Tsirelson's bound for a Bell operator with 4 + 4 observables

Hermitian operators Aᵢ on one system and Bⱼ on another all square to 1. Let E₀ be the least mean of H over all such operators and all states. Does the bound for numbers ±1 still hold?
  (a) H = A₁(B₁ + B₂ + B₄) + A₂(B₁ + B₃) + A₃(B₂ − B₃ + B₄) + A₄(B₃ − B₄)
  (b) H = A₁(B₁ + B₂ + B₄) + A₂(B₁ + B₃) + A₃(B₂ + B₃ + B₄) + A₄(B₃ − B₄)
  (c) H = A₁(B₁ + 2B₂ + B₄) + A₂(B₁ − 2B₃) + A₃(B₂ − 2B₃ − 2B₄) + A₄(2B₃ − B₄)
  (d) H = A₁(B₁ + B₂ + B₄) + A₂(B₁ − B₃) + A₃(B₂ + B₃ − B₄) + A₄(B₃ − B₄)

Bounds are rounded outwards (lower ones down, upper ones up). Percentages come from the rounded numbers as printed.

(a) Write H = Σ AᵢCᵢ. With numbers ±1, the best A's give −Σ|Cᵢ|, and B₁ = 1 loses nothing. The signs of the B's give Σ|Cᵢ| = 6 for ++++, 6 for +++−, 8 for ++−+, 2 for ++−−, 4 for +−++, 8 for +−+−, 4 for +−−+, 2 for +−−−. So classically H ≥ −8.

For operators, with braces for anticommutators,
  C₁² = 3 + {B₁, B₂} + {B₁, B₄} + {B₂, B₄}
  C₂² = 2 + {B₁, B₃}
  C₃² = 3 − {B₂, B₃} + {B₂, B₄} − {B₃, B₄}
  C₄² = 2 − {B₃, B₄}
Weights are chosen roughly in proportion to 1/√⟨Cᵢ²⟩ at a numerical minimum of ⟨H⟩. The anticommutators cancel or fit into squares: W = 3C₁² + 6C₂² + 3C₃² + 4C₄² = 38 + 3{B₁, B₂} + 6{B₁, B₃} + 3{B₁, B₄} − 3{B₂, B₃} + 6{B₂, B₄} − 7{B₃, B₄} = 74 − [(−B₁ + 3B₂ + B₃ − 2B₄)² + (1/3)(3B₁ − 5B₃ − 5B₄)² + (2/3)(B₃ + B₄)²] ≤ 74. As ⟨AᵢCᵢ⟩² ≤ ⟨Cᵢ²⟩, Cauchy–Schwarz gives ⟨H⟩² ≤ (1/3 + 1/6 + 1/3 + 1/4)·74 = 481/6, and E₀ ≥ −8.9536.

In a singlet, spin components along unit vectors a and b have the mean product −a·b, so an Aᵢ along Cᵢ gives minus its length. With Pauli matrices Z and X, take B₁ = Z, B₂ = (3/5)Z + (4/5)X, B₃ = −X, B₄ = (3/5)Z + (4/5)X. Then
  C₁ = (11/5)Z + (8/5)X, of length √185/5
  C₂ = Z − X, of length √2
  C₃ = (6/5)Z + (13/5)X, of length √205/5
  C₄ = −(3/5)Z − (9/5)X, of length 3√10/5
and ⟨H⟩ ≤ −8.8954, which breaks the classical bound.

Hence −8.9536 ≤ E₀ ≤ −8.8954, a gap of 6.5% of the trial state's violation of the classical bound (8.8954 − 8 = 0.8954).

(b) The signs of the B's give Σ|Cᵢ| = 8 for ++++, 6 for +++−, 6 for ++−+, 2 for ++−−, 4 for +−++, 6 for +−+−, 4 for +−−+, 4 for +−−−. So classically H ≥ −8.

For operators,
  C₁² = 3 + {B₁, B₂} + {B₁, B₄} + {B₂, B₄}
  C₂² = 2 + {B₁, B₃}
  C₃² = 3 + {B₂, B₃} + {B₂, B₄} + {B₃, B₄}
  C₄² = 2 − {B₃, B₄}
Then W = 2C₁² + 3C₂² + 2C₃² + 5C₄² = 28 + 2{B₁, B₂} + 3{B₁, B₃} + 2{B₁, B₄} + 2{B₂, B₃} + 4{B₂, B₄} − 3{B₃, B₄} = 49 − [(1/3)(−3B₁ − 2B₂ + 3B₃ + 3B₄)² + (B₁ − 2B₂ + B₄)² + 2(B₁ − B₂)² + (2/3)B₂²] ≤ 49. So ⟨H⟩² ≤ (1/2 + 1/3 + 1/2 + 1/5)·49 = 1127/15, and E₀ ≥ −8.6680.

Take B₁ = Z, B₂ = Z, B₃ = (4/5)Z + (3/5)X, B₄ = (4/5)Z − (3/5)X. Then
  C₁ = (14/5)Z − (3/5)X, of length √205/5
  C₂ = (9/5)Z + (3/5)X, of length 3√10/5
  C₃ = (13/5)Z, of length 13/5
  C₄ = (6/5)X, of length 6/5
and ⟨H⟩ ≤ −8.5609, which breaks the classical bound.

Hence −8.6680 ≤ E₀ ≤ −8.5609, a gap of 19% of the trial state's violation of the classical bound (8.5609 − 8 = 0.5609).

(c) The signs of the B's give Σ|Cᵢ| = 9 for ++++, 7 for +++−, 11 for ++−+, 11 for ++−−, 7 for +−++, 7 for +−+−, 7 for +−−+, 9 for +−−−. So classically H ≥ −11.

For operators,
  C₁² = 6 + 2{B₁, B₂} + {B₁, B₄} + 2{B₂, B₄}
  C₂² = 5 − 2{B₁, B₃}
  C₃² = 9 − 2{B₂, B₃} − 2{B₂, B₄} + 4{B₃, B₄}
  C₄² = 5 − 2{B₃, B₄}
Then W = 2C₁² + 2C₂² + 2C₃² + 3C₄² = 55 + 4{B₁, B₂} − 4{B₁, B₃} + 2{B₁, B₄} − 4{B₂, B₃} + 2{B₃, B₄} = 80 − [(−2B₁ − 2B₃ + B₄)² + 4(B₁ − B₂)² + 4(B₂ + B₃)²] ≤ 80. So ⟨H⟩² ≤ (1/2 + 1/2 + 1/2 + 1/3)·80 = 440/3, and E₀ ≥ −12.1107.

Take B₁ = Z, B₂ = Z, B₃ = −Z, B₄ = X. Then
  C₁ = 3Z + X, of length √10
  C₂ = 3Z, of length 3
  C₃ = 3Z − 2X, of length √13
  C₄ = −2Z − X, of length √5
and ⟨H⟩ = −3 − √5 − √10 − √13 ≤ −12.0038, which breaks the classical bound.

Hence −12.1107 ≤ E₀ ≤ −12.0038, a gap of 11% of the trial state's violation of the classical bound (12.0038 − 11 = 1.0038).

(d) The signs of the B's give Σ|Cᵢ| = 4 for ++++, 6 for +++−, 8 for ++−+, 4 for ++−−, 2 for +−++, 4 for +−+−, 8 for +−−+, 4 for +−−−. So classically H ≥ −8.

For operators,
  C₁² = 3 + {B₁, B₂} + {B₁, B₄} + {B₂, B₄}
  C₂² = 2 − {B₁, B₃}
  C₃² = 3 + {B₂, B₃} − {B₂, B₄} − {B₃, B₄}
  C₄² = 2 − {B₃, B₄}
Then W = 5C₁² + 6C₂² + 5C₃² + 6C₄² = 54 + 5{B₁, B₂} − 6{B₁, B₃} + 5{B₁, B₄} + 5{B₂, B₃} − 11{B₃, B₄} = 101 − [(1/3)(−5B₁ + 3B₂ − 5B₃)² + (1/24)(8B₁ − 7B₃ − 15B₄)² + (53/8)(B₃ + B₄)²] ≤ 101. So ⟨H⟩² ≤ (1/5 + 1/6 + 1/5 + 1/6)·101 = 1111/15, and E₀ ≥ −8.6062.

Take B₁ = Z, B₂ = (5/13)Z + (12/13)X, B₃ = −(4/5)Z + (3/5)X, B₄ = (12/13)Z − (5/13)X. Then
  C₁ = (30/13)Z + (7/13)X, of length √949/13
  C₂ = (9/5)Z − (3/5)X, of length 3√10/5
  C₃ = −(87/65)Z + (124/65)X, of length √22945/65
  C₄ = −(112/65)Z + (64/65)X, of length 16√65/65
and ⟨H⟩ ≤ −8.5820, which breaks the classical bound.

Hence −8.6062 ≤ E₀ ≤ −8.5820, a gap of 4.2% of the trial state's violation of the classical bound (8.582 − 8 = 0.582).